Temple and Schur bounds for Fe₃ as a triangle

All 3 sites are Fe³⁺ (s = 5/2). H = Σ J Sᵢ·Sⱼ over 3 bonds (model values, cm⁻¹):
J = 60 on 2–3
J = 50 on 1–3
J = 45 on 1–2
Bound E(S), the lowest energy of total spin S, and find the ground state's spin.

Bounds are rounded outwards (lower ones down, upper ones up), and the squared elements w and the terms of Schur's sum are rounded up. Errors and differences come from the printed numbers.

With S(…) summing spins, H is H₀ = 60 S₂·S₃ + 45 S₁·S(2,3) plus V = 5 S₁·S₃. If S(2,3) has spin a, H₀ has Kambe's levels ε = 7.5 a(a+1) + 22.5 S(S+1) − 721.875. Also 5 S₁·S₃ ≥ −5×(5/2)×(5/2 + 1) = −43.75.

By Weyl, a sector's nth level is at least its nth ε − 43.75; ρ is this bound for n = 2. Its first Kambe state has ⟨H⟩ = η ≥ E, where each bond of V adds J × projection factors × the dot product of the groups it joins. V's squared elements w to other states follow from 6j symbols, and only nonzero ones are listed. Temple gives E ≥ η − Σw/(ρ − η) if η < ρ. The Schur complement gives E ≥ L if L < ρ and Σ w/(ε − 43.75 − L) ≤ η − L.

S = 3/2, 4 multiplets: a = 1 at ε = −622.5, 2 at −592.5, 3 at −547.5, 4 at −487.5.
  η = −622.5 + 5×(1/2)×(−7/2) = −631.25, and ρ = −636.25.
  To a = 2 at −592.5: w = 5²×42/5 = 210
  Temple fails, as η ≥ ρ.
  Schur: L = −648.46 works, as 210/12.21 ≤ 17.2 ≤ 17.21.

S = 1/2, 2 multiplets: a = 2 at ε = −660, 3 at −615.
  η = −660 + 5×(1/2)×(−7) = −677.5, and ρ = −658.75.
  To a = 3 at −615: w = 5²×27/16 < 42.19
  Temple: E ≥ −677.5 − 42.19/18.75 ≥ −679.76.
  Schur: L = −679.54 works, as 42.19/20.79 ≤ 2.03 ≤ 2.04.

Diagonalization certifies −638.2950 ≤ E(3/2) ≤ −638.2949. Errors from that upper end, relative to η − E ≈ −631.25 + 638.2949 = 7.0449, with Schur and Ritz keeping the lowest Kambe states exactly:
  Weyl: ≥ −666.25 (397%)
  1 state: ≥ −648.46 (144%), ≤ −631.25 (100%)
  2 states: ≥ −638.50 (2.9%), ≤ −637.88 (5.9%)
  3 states: ≥ −638.2954 (<0.01%), ≤ −638.2915 (0.048%)

For other spins Weyl gives E(5/2) ≥ −568.75 from a = 0, E(7/2) ≥ −396.25 from a = 1, E(9/2) ≥ −163.75 from a = 2, and no less for the rest. So S = 1/2 is lowest, by between −638.295 + 677.5 = 39.205 and −638.2949 + 679.54 = 41.2451 cm⁻¹.